Ising chain, with J₁, J₂, J₄, K, L and h

An infinite chain has spins σ = ±1. The energy is the sum over i of w = J₁σᵢ₋₁σᵢ + J₂σᵢ₋₂σᵢ + J₄σᵢ₋₄σᵢ + Kσᵢ₋₃σᵢ₋₁σᵢ + Lσᵢ₋₄σᵢ₋₂σᵢ − hσᵢ. Bound the least energy per site, E₀, over all sequences, for (J₁, J₂, J₄, K, L, h) = (−2, 1, 1, 1, −2, 1) and (1, 6, 6, 7, −1, 2).

A sequence is a walk v → v′ on 16 states, the last four symbols, and w(x) is the cost of appending x. For any function u, u(v′) − u(v) telescopes, so E₀ ≥ min [w + u(v′) − u(v)] over all steps. Any cycle's mean cost is an upper bound, and the best u reaches the minimum mean cycle.

For (−2, 1, 1, 1, −2, 1), no step is cheaper than appending + to −−−+, so E₀ ≥ −2 − 1 − 1 − 1 − 2 − 1 = −8.

v | w(+) | w(−)
++++ | −2 | 2
+++− | 0 | 0
++−+ | 0 | 0
++−− | 2 | −2
+−++ | −4 | 4
+−+− | 2 | −2
+−−+ | −2 | 2
+−−− | 4 | −4
−+++ | 0 | 0
−++− | 2 | −2
−+−+ | −6 | 6
−+−− | −4 | 4
−−++ | −2 | 2
−−+− | 4 | −4
−−−+ | −8 | 8
−−−− | −2 | 2

Write the state as abde. A linear program finds the best polynomial u of each degree.
Karp's algorithm finds the cycle (++−−−−), which gives E₀ ≤ −8/3. Gaps are relative to the full range of the energy per site, from the minimum to the maximum mean cycle, 20/3.
Degree 1, 4 coefficients: u = (a + 4b + 5d + 2e)/3 gives E₀ ≥ −14/3, a gap of 30%.
Degree 2, 10 coefficients: u = (12d + 8e + 8ab − 8ad + 5ae + 14bd − 12be + 21de)/11 gives E₀ ≥ −34/11, a gap of 6.4%.
Degree 3, 14 coefficients: u = (5d + 5e − 2ad − 2be + 3de − 6ade)/6 gives E₀ ≥ −8/3. Then no excess Δ = w + u(v′) − u(v) + 8/3 is negative:

v | u | Δ(+) | Δ(−)
++++ | 1/2 | 2/3 | 14/3
+++− | 1/2 | 8/3 | 2/3
++−+ | 1/2 | 10/3 | 2
++−− | −3/2 | 22/3 | 0
+−++ | 7/6 | 2/3 | 14/3
+−+− | −1/6 | 8/3 | 2/3
+−−+ | 7/6 | 10/3 | 2
+−−− | −13/6 | 22/3 | 0
−+++ | 19/6 | 0 | 0
−++− | −5/6 | 6 | 0
−+−+ | −13/6 | 0 | 32/3
−+−− | −1/6 | 0 | 14/3
−−++ | 23/6 | 0 | 0
−−+− | −3/2 | 6 | 0
−−−+ | −3/2 | 0 | 32/3
−−−− | −5/6 | 0 | 14/3

Δ vanishes along −−−− → −−−+ → −−++ → −++− → ++−− → +−−− → −−−−, which repeats (++−−−−), so E₀ = (J₁ − J₂ − J₄ + K + 3L + h)/3 = −8/3. No other cycle ties. A cheapest fault, …(++−−−−) +++−−−− (++−−−−)…, pays 2/3 on +++− → ++−−. Now vary J₄ alone. As E₀ is concave, certificates at the crossings and limits (not shown) prove the whole table.

a ground state | E₀ | range
(+) | J₄ − 3 | J₄ ≤ 1/2
(++−−−−) | (−7 − J₄)/3 | 1/2 ≤ J₄ ≤ 5/4
(+++−−−−) | (−13 − 5J₄)/7 | 5/4 ≤ J₄ ≤ 3
(++++−−−−) | −1 − J₄ | J₄ ≥ 3

For (1, 6, 6, 7, −1, 2), no step is cheaper than appending + to −+−−, so E₀ ≥ −1 − 6 − 6 − 7 − 1 − 2 = −23.

v | w(+) | w(−)
++++ | 17 | −17
+++− | 1 | −1
++−+ | 7 | −7
++−− | −9 | 9
+−++ | 3 | −3
+−+− | 15 | −15
+−−+ | −7 | 7
+−−− | 5 | −5
−+++ | 7 | −7
−++− | −9 | 9
−+−+ | −7 | 7
−+−− | −23 | 23
−−++ | −7 | 7
−−+− | 5 | −5
−−−+ | −21 | 21
−−−− | −9 | 9

Karp's algorithm finds the cycle (+++−+−−), which gives E₀ ≤ −65/7. Gaps are relative to the full range, 184/7.
Degree 1, 4 coefficients: u = a + d + e gives E₀ ≥ −19, a gap of 37%.
Degree 2, 10 coefficients: u = 4a + 3b + 4d + 4e − 6be gives E₀ ≥ −13, a gap of 14%.
Degree 3, 14 coefficients: u = (2d + 18e + 13abd − 2a − 8ab − 14ad − 14ae − 21be − 18abe − 14ade)/7 gives E₀ ≥ −65/7. Then no excess Δ = w + u(v′) − u(v) + 65/7 is negative:

v | u | Δ(+) | Δ(−)
++++ | −58/7 | 184/7 | 44/7
+++− | 40/7 | 0 | 4
++−+ | −32/7 | 156/7 | 0
++−− | 10/7 | 80/7 | 92/7
+−++ | 10/7 | 132/7 | 4/7
+−+− | −48/7 | 240/7 | 0
+−−+ | 88/7 | 0 | 0
+−−− | −26/7 | 16 | 0
−+++ | 8 | 0 | 0
−++− | −30/7 | 0 | 24
−+−+ | 22/7 | 4/7 | 44/7
−+−− | −8/7 | 0 | 208/7
−−++ | 72/7 | 0 | 12/7
−−+− | −26/7 | 148/7 | 48/7
−−−+ | −2 | 4/7 | 200/7
−−−− | −8 | 44/7 | 128/7

Δ vanishes along −+−− → +−−+ → −−++ → −+++ → +++− → ++−+ → +−+− → −+−−, which repeats (+++−+−−), so E₀ = (L − J₁ − J₂ − J₄ − 7K − h)/7 = −65/7. No other cycle ties. A cheapest fault, …(+++−+−−) ++−+−− (+++−+−−)…, pays 12/7 on −−++ → −++−. Now vary J₄ alone.

a ground state | E₀ | range
(++−−) | J₄ − 6 | J₄ ≤ −17/8
(+++−+−−) | (−59 − J₄)/7 | −17/8 ≤ J₄ ≤ 15/2
(++−+−−) | (−21 − J₄)/3 | 15/2 ≤ J₄ ≤ 9
(++++−+−−) | (−11 − J₄)/2 | 9 ≤ J₄ ≤ 10
(++−+−−+−) | (−1 − 2J₄)/2 | J₄ ≥ 10